⁹³Pd in the p1/2–g9/2 shell model with a Gaussian force

⁹³Pd is modelled as eight protons and nine neutrons outside an inert ⁷⁶Sr core, in the finite basis of the orbits 1p1/2 and 0g9/2 at ε = 0 and 0.9 MeV. They interact only through the force v exp(−r₁₂²/(0.6 b)²), for oscillator orbitals of length b, with v = −60, −60, 12 and 12 MeV in triplet-even, singlet-even, triplet-odd and singlet-odd states. Bound the ground-state energy E, the lowest of 6,918 levels.

Bounds are rounded outwards (lower ones down, upper ones up). Gaps come from the printed numbers.

Diagonal elements of the interaction V, in MeV:
p1/2–p1/2, J = 0, 1: −0.59, −0.82
p1/2–g9/2, J = 4, 5: −0.63, −0.38 (T = 0) and 0.04, −0.30 (T = 1)
g9/2–g9/2, J = 0…9: −1.45, −0.73, −0.39, −0.40, −0.20, −0.34, −0.13, −0.43, −0.08, −0.99
Between J = 0 pairs in p1/2, g9/2, V ≈ [−0.59, −0.52; −0.52, −1.45].

Average over all determinants of protons (p1/2)² (g9/2)⁶, neutrons (p1/2)² (g9/2)⁷. Pair counts times means of the unrounded V, isospin 0 then 1, are 3·(−0.81769) + 3·(−0.59458) for p1/2–p1/2, 13·(−0.49393) + 39·(−0.14253) for p1/2–g9/2 and 23.1·(−0.61634) + 54.9·(−0.18228) for g9/2–g9/2. With Σε = 11.7, this centroid gives E ≤ −28.76.

H is the sum over 136 pairs of V + (ε₁ + ε₂)/16, whose lowest eigenvalues, with their (J, T), are at least −1.606 (0⁺, 1), −1.016 (1⁺, 0), −0.879 (9⁺, 0) and −0.578 (4⁻, 0). So E ≥ 136·(−1.606) ≥ −218.42. By Sasaki's bound one pair state holds at most (17 − 1)/2 = 8 pairs, so filling the multiplets gives E ≥ 24·(−1.606) + 24·(−1.016) + 88·(−0.879) ≥ −140.28.

Minimizing ⟨H⟩ over two-body density matrices that obey necessary conditions gives a lower bound. Coupled to good angular momentum, the matrix has 18 entries, with ⟨T²⟩ ≥ 3/4. D, Q and G require ⟨O†O⟩ ≥ 0 for O = aa, a†a† and a†a, and T1 and T2 require ⟨O†O + OO†⟩ ≥ 0 for a†a†a† and a†a†a, in blocks labelled by the rank, parity and isospin of O. Where a row's optimum clearly violates a block not yet imposed, one is named.
conditions | blocks, largest size | E ≥ | gap | violated eigenvalue | time
D | 14, 2 | −218.41 | 4481% | G(1⁺, 0): −13 | 10 ms
DQ | 28, 2 | −56.77 | 577% | G(1⁺, 0): −1.5 | 30 ms
DG | 38, 2 | −35.70 | 68% | Q(1⁺, 0): −0.18 | 30 ms
DQG | 52, 2 | −35.10 | 53% | T2(5/2⁺, 1/2): −0.20 | 40 ms
+T1 | 93, 5 | −35.10 | 53% | T2(5/2⁺, 1/2): −0.20 | 90 ms
+T2 | 140, 16 | −33.90 | 24% | – | 0.2 s
From above, Hartree–Fock (0.2 s) gives −31.50 and diagonalization in the better parity sector (3,471 states, 0.7 s) gives −32.90. So −33.90 ≤ E ≤ −32.90 MeV, with the lower bound from the +T2 row, whose own certificate isn't printed. Gaps to that upper bound are shares of 4.14 MeV, the trial state's gain below the centroid.

In the trial state, the DQG certificate's squares make up its gap of 2.20 MeV (G 75%, Q 25%). Of its 24 G blocks, these matter most. Listed, from unrounded values, are the lowest eigenvalue at the DQ optimum, the MeV lost if the block is dropped, its squares' value in the trial state, and the main transitions in its leading square.
block | eigenvalue | loss | value | transitions
(1⁺, 1) | −0.30 | 1.1 | 0.73 | 79% g9/2→g9/2, 21% p1/2→p1/2
(1⁺, 0) | −1.52 | 0.79 | 0.13 | 76% g9/2→g9/2, 24% p1/2→p1/2
(3⁺, 0) | −1.52 | 0.64 | 0.26 | 100% g9/2→g9/2
(5⁻, 0) | −1.32 | 0.58 | 0.07 | 88% g9/2→p1/2, 12% p1/2→g9/2
(5⁺, 0) | −1.52 | 0.35 | 0.15 | 100% g9/2→g9/2
(7⁺, 0) | −1.52 | 0.34 | 0.28 | 100% g9/2→g9/2

The orbits' occupations (uncertified), and the number of pairs in the fullest J = 0 isotriplet, with I the total spin:
optimum | p1/2 | g9/2 | pairs | ⟨I²⟩
DQ | 3.08 | 13.92 | 22.23 | −756.4
DQG | 3.76 | 13.24 | 4.13 | 0.0
+T1 | 3.76 | 13.24 | 4.13 | 0.0
+T2 | 3.78 | 13.22 | 3.95 | 1.5
Hartree–Fock | 4.00 | 13.00 | 3.00 | 40.2
diagonalization | 3.84 | 13.16 | 3.55 | 24.8

Neighbouring nuclei, with the same H, have these two lower bounds and upper bound:
nucleus | DQG | +T2, proton number fixed exactly | E ≤
⁹¹Pd | −29.00 | −27.20 | −26.29
⁹²Pd | −32.22 | −30.70 | −30.61
⁹³Pd | −35.10 | −33.79 | −32.90
⁹⁴Pd | −37.98 | −36.85 | −36.77
⁹⁵Pd | −40.64 | −39.40 | −39.05
For ⁹³Pd itself, fixing the proton number sharpens the result to E ≥ −33.79 MeV. Removing a neutron from ⁹³Pd changes E by 2.20 to 3.18 MeV. E(⁹²Pd) + E(⁹⁴Pd) − 2E(⁹³Pd) is between −1.75 and 0.20, which leaves its sign open.